Two coupled potential curves

(a) A particle on the line with two internal states has H = −d²/dx² + [[V₁, C], [C, V₂]] (ħ²/2m = 1), with V₁ = x² + 2x, V₂ = 4x² − x + 1 and C = 2x. Enclose its lowest energy E₀.
(b) As in (a), with V₂ = 4x² − 2x + 1.
(c) As in (a), with V₂ = 4x² − 4x + 1.

Bounds are rounded outwards (lower ones down, upper ones up). Gaps and percentages come from the rounded numbers as printed.

(a) Each channel obeys −d²/dx² ≥ W′ − W² with a W of its own. So with Uᵢ = Vᵢ + Wᵢ′ − Wᵢ², H ≥ E if U₁ > E and (U₁ − E)(U₂ − E) ≥ C² everywhere.

Take W₁ = W₂ = 3x/4 + 5/6, and E = −7/8. Then
  U₁ − E = 7x²/16 + 3x/4 + 67/72 = (7/16)(x + 6/7)² + 307/504
  U₂ − E = 55x²/16 − 9x/4 + 139/72
  (U₁ − E)(U₂ − E) − C² = 385x⁴/256 + 51x³/32 − 947x²/576 − 31x/48 + 9313/5184 = (x − 2/3)²[(385/256)(x + 1382/1155)² + 6133/73920] + (1/4)(x + 53/36)² + 169/648
so E₀ ≥ −7/8 = −0.875.

Take W₁ = 5x/6 + 1 and W₂ = x/2 + 1/2, and E = −4/5. Then
  U₁ − E = 11x²/36 + x/3 + 19/30 = (11/36)(x + 6/11)² + 179/330
  U₂ − E = 15x²/4 − 3x/2 + 41/20
  (U₁ − E)(U₂ − E) − C² = 55x⁴/48 + 19x³/24 − 1079x²/720 − 4x/15 + 779/600 = (55/48)(x² + 19x/55 − 4/5)² + (98/495)(x + 363/392)² + 15493/39200
so E₀ ≥ −4/5 = −0.8.

Upper bound. Put exp(−a(x − bᵢ)²/2) in channel i, with overlap exp(−a(b₁ − b₂)²/4). For a = 1, b₁ = −5/4 and b₂ = −1, the channels' energies are 1/2 + 1/2 − 15/16 = 1/16 and 1/2 + 2 + 6 = 17/2, and their coupling is −9e^(−1/64)/4. So E₀ ≤ 137/32 − √((135/32)² + 81e^(−1/32)/16) < −0.483.

So −0.800 ≤ E₀ ≤ −0.483, a gap of 30% of the height above the lower adiabatic curve's minimum (1.06). Numerically (uncertified) E₀ ≈ −0.5027. On the same scale the lower bounds −0.875 and −0.800 miss it by 35% and 28%, and the upper by 1.9%.

(b) Take W₁ = W₂ = 2x/3 + 5/6, and E = −7/8. Then
  U₁ − E = 5x²/9 + 8x/9 + 61/72 = (5/9)(x + 4/5)² + 59/120
  U₂ − E = 32x²/9 − 28x/9 + 133/72
  (U₁ − E)(U₂ − E) − C² = 160x⁴/81 + 116x³/81 − 589x²/216 − 161x/162 + 8113/5184 = (160/81)(x² + 29x/80 − 4/5)² + (47/270)(x + 41/94)² + 7247/27072
so E₀ ≥ −7/8 > −0.88.

Take W₁ = 7x/8 + 1 and W₂ = x/2 + 1/8, and E = −3/4. Then
  U₁ − E = 15x²/64 + x/4 + 5/8 = (1/40)(x + 5)² + 67x²/320
  U₂ − E = 15x²/4 − 17x/8 + 143/64
  (U₁ − E)(U₂ − E) − C² = 225x⁴/256 + 225x³/512 − 6815x²/4096 − 197x/256 + 715/512 = (225/256)(x² + x/4 − 6/5)² + (25/64)(x − 31/100)² + 2389/25600
so E₀ ≥ −3/4 = −0.75.

For a = 1, b₁ = −5/4 and b₂ = −1, the channels' energies are 1/2 + 1/2 − 15/16 = 1/16 and 1/2 + 2 + 7 = 19/2, and their coupling is −9e^(−1/64)/4. So E₀ ≤ 153/32 − √((151/32)² + 81e^(−1/32)/16) < −0.43.

So −0.75 ≤ E₀ ≤ −0.43, a gap of 30% of the height above the lower adiabatic curve's minimum (1.05). Numerically (uncertified) E₀ ≈ −0.451. On the same scale the lower bounds −0.88 and −0.75 miss it by 41% and 28%, and the upper by 2.0%.

(c) Take W₁ = W₂ = x/2 + 1/2, and E = −1. Then
  U₁ − E = 3x²/4 + 3x/2 + 5/4 = (3/4)(x + 1)² + 1/2
  U₂ − E = 15x²/4 − 9x/2 + 9/4
  (U₁ − E)(U₂ − E) − C² = 45x⁴/16 + 9x³/4 − 35x²/8 − 9x/4 + 45/16 = (x − 4/5)²[(45/16)(x + 6/5)² + 3/40] + (1/2)(x + 3/100)² + 3441/20000
so E₀ ≥ −1.

Take W₁ = 2x/3 + 2/3 and W₂ = x/3 − 1/6, and E = −5/6. Then
  U₁ − E = 5x²/9 + 10x/9 + 19/18 = (5/9)(x + 1)² + 1/2
  U₂ − E = 35x²/9 − 35x/9 + 77/36
  (U₁ − E)(U₂ − E) − C² = 175x⁴/81 + 175x³/81 − 109x²/36 − 140x/81 + 1463/648 = (175/81)(x² + x/2 − 1)² + (350/729)(x + 9/20)² + 199x²/729
so E₀ ≥ −5/6 > −0.84.

For a = 1, b₁ = −5/4 and b₂ = −1, the channels' energies are 1/2 + 1/2 − 15/16 = 1/16 and 1/2 + 2 + 9 = 23/2, and their coupling is −9e^(−1/64)/4. So E₀ ≤ 185/32 − √((183/32)² + 81e^(−1/32)/16) < −0.35.

So −0.84 ≤ E₀ ≤ −0.35, a gap of 48% of the height above the lower adiabatic curve's minimum (1.03). Numerically (uncertified) E₀ ≈ −0.375. On the same scale the lower bounds −1.00 and −0.84 miss it by 61% and 45%, and the upper by 2.4%.